The lowest energy per electron in the attractive Hubbard model on the kagome strip

Spin-½ electrons move on an infinite one-dimensional lattice with sites A, B, C, D and E in each cell. Each cell's bonds, with the far end's cell offset in brackets, are of three types:
  α (spokes): A–B, A–C, A–D, A–E
  β (edges): B–D, C–E
  γ (edges): D–B(1), E–C(1)
Coordination numbers are 4 for A, and 3 for B, C, D and E.

  H = −Σ_bonds t T_ij + Σ_sites U d_i,

with T_ij = Σ_σ (c†_iσ c_jσ + h.c.), n_i = n_i↑ + n_i↓ and d_i = n_i↑ n_i↓. Here t = 1 and U = −4. What is the least x = x_c for which H + xN ≥ 0 at every electron number N? Then −x_c is the infimum of the energy per electron.

Bounds are rounded outwards (lower ones down, upper ones up), and Lanczos's values of Δ up. Percentages come from the printed bounds.

A lower bound on x_c. A pair of energy Δ shows that x_c ≥ −Δ/2. At wave number k the one-electron levels solve ε⁵ − (8 + 4 cos k)ε³ + (4 + 4 cos k)ε² + (14 + 16 cos k + 2 cos 2k)ε − 12 − 16 cos k − 4 cos 2k = 0. Apply 2 c†_A↑ c†_A↓ + c†_B↑ c†_B↓ + c†_C↑ c†_C↓ + c†_D↑ c†_D↓ + c†_E↑ c†_E↓, summed over the cells R with phase exp(ikR) at k = 0, to the empty lattice. Lanczos's recursion from this state has the diagonal elements −4, −21/13, −3586/3679, ≈−1.6308, ≈−1.2875 and squared couplings 13, 1132/169, ≈8.4707, ≈5.8686. Numbers marked ≈ are rounded from exact fractions, which the later steps use. Two vectors give Δ = −73/26 − √(961/676 + 13) ≤ −6.6052, and further ones −7.0230, −7.1632 and −7.2032.
A larger basis has every configuration, up to translation, that H reaches in a few steps from a pair within one site. With 149 of them, the lowest Δ is about −7.220 at k = 0, −7.198 at π/6, −7.138 at π/3, −7.045 at π/2, −6.937 at 2π/3, −6.842 at 5π/6 and −6.803 at π. At k = 0 the proved bounds are:
steps | configurations | x_c is at least
1 | 21 | 3.3259
2 | 45 | 3.5203
3 | 75 | 3.5928
4 | 99 | 3.6048
6 | 149 | 3.6097
9 | 225 | 3.6102
Going on to 299 configurations adds nothing at this precision.
One electron at k = 0 has energy at most −3.2360, so x_c ≥ 3.236, which is no better.

An upper bound. Spread the terms of one cell of H + xN over equivalent places in a cluster operator h, or in several (I, II, …). The whole is then a positive sum of symmetric copies of these, so if the empty state is lowest in each, it is an exact ground state. The table has the least x for which this was proved, with each type of term's total shared equally and with the shares optimized. In equal sharing, each of several clusters counts once for every symmetric copy that it has per cell. The equivalent sites are B ~ C ~ D ~ E. Sites are named by position, so B1 is site B of cell 1.
row | sites | bonds | equal weights | optimized | excess over 3.6102 | seconds
(a) | A0 B0; B0 D0; D0 B1 | 1α; 1β; 1γ | 4.606 | 4.377 | 21% | <0.1
(b) | A0 B0 D0; A0 D0 B1 | 2α 1β; 1α 1γ | 5.639 | 4.094 | 13% | 0.1
(c) | A0 B0 D0; B0 D0 B1 | 2α 1β; 1β 1γ | 5.512 | 4.116 | 14% | 0.1
(d) | A0 B0 D0 B1 | 2α 1β 1γ | 4.336 | 3.957 | 9.6% | <0.1
(e) | A0 B0 D0 E0 B1 | 3α 1β 1γ | 4.457 | 3.877 | 7.4% | 0.1
(f) | D0 A1 B1 D1 B2 | 2α 1β 2γ | 4.946 | 3.885 | 7.6% | 0.1
(g) | A0 B0 C0 D0 E0 B1 | 4α 2β 1γ | 4.196 | 3.823 | 5.9% | 0.5
(h) | A0 B0 C0 D0 E0 B1 C1 | 4α 2β 2γ | 4.138 | 3.787 | 4.9% | 0.9

Row (a), with sites numbered from 1 as listed, has bonds α 12 in I, β 12 in II and γ 12 in III. At x = 4.38, take
  h on I = −4 T_12 − 4 d_1 − 8.476 d_2 + 4.38 n_1 + 7.411 n_2.
  h on II = −2 T_12 − 3.762(d_1 + d_2)/2 + 5.055(n_1 + n_2)/2.
  h on III = −2 T_12 − 3.762(d_1 + d_2)/2 + 5.054(n_1 + n_2)/2.
With 1, 2, … electrons the lowest levels are all positive: about 1.62, 0.008, 7.38, 11.11 on I; 0.53, 0.005, 3.70, 6.35 on II; 0.53, 0.004, 3.70, 6.35 on III. So x_c ≤ 4.38. The table's 4.377 has a separate certificate, not shown, with less rounded coefficients.

Row (b) has bonds α 12 13, β 23 in I and α 12, γ 23 in II. At x = 4.1, take
  h on I = −2.657(T_12 + T_13)/2 − 2 T_23 − 3.298 d_1 − 8.481(d_2 + d_3)/2 + 3.042 n_1 + 8.929(n_2 + n_3)/2.
  h on II = −1.343 T_12 − 2 T_23 − 0.702 d_1 − 5.907 d_2 − 1.612 d_3 + 1.058 n_1 + 5.313 n_2 + 2.158 n_3.
The levels are all positive: about 0.85, 0.007, 3.44, 5.01, 9.94, 12.16 on I; 0.38, 0.01, 1.18, 1.75, 6.42, 8.84 on II. So x_c ≤ 4.1. The table's 4.094 has a separate certificate.

Row (e) has bonds α 12 13 14, β 23, γ 35. At x = 3.88, take
  h = −0.824 T_12 − 2.617 T_13 − 0.559 T_14 − 2 T_23 − 2 T_35 − 4 d_1 − 3.486 d_2 − 11.445 d_3 + 0.374 d_4 − 1.443 d_5 + 3.88 n_1 + 3.478 n_2 + 9.939 n_3 + 0.233 n_4 + 1.87 n_5.
The levels are all positive: about 0.08, 0.006, 0.32, 0.88, 2.38, 3.16, 6.28, 7.53, 15.83, 18.80. So x_c ≤ 3.88. The table's 3.877 has a separate certificate.

Row (g) has bonds α 12 13 14 15, β 24 35, γ 46. At x = 3.83, take
  h = −0.57 T_12 − 1.183(T_13 + T_15)/2 − 2.247 T_14 − 2.248 T_24 + 0.248 T_35 − 2 T_46 − 4 d_1 − 3.348 d_2 − 11.11 d_4 − 1.542 d_6 + 3.83 n_1 + 3.355 n_2 + 0.508(n_3 + n_5)/2 + 9.533 n_4 + 1.924 n_6.
The levels are all positive: about 0.006, 0.01, 0.02, 0.03, 0.55, 0.94, 2.60, 3.34, 6.22, 7.49, 15.37, 18.30. So x_c ≤ 3.83. The table's 3.823 has a separate certificate.

Row (h) is best, and equal weights reach only 4.138. Result: 3.6102 ≤ x_c ≤ 3.787. So no larger complex can lie more than 0.1768 per electron below the best of the trial states. The upper bound comes from row (h), by a separate certificate that is not shown.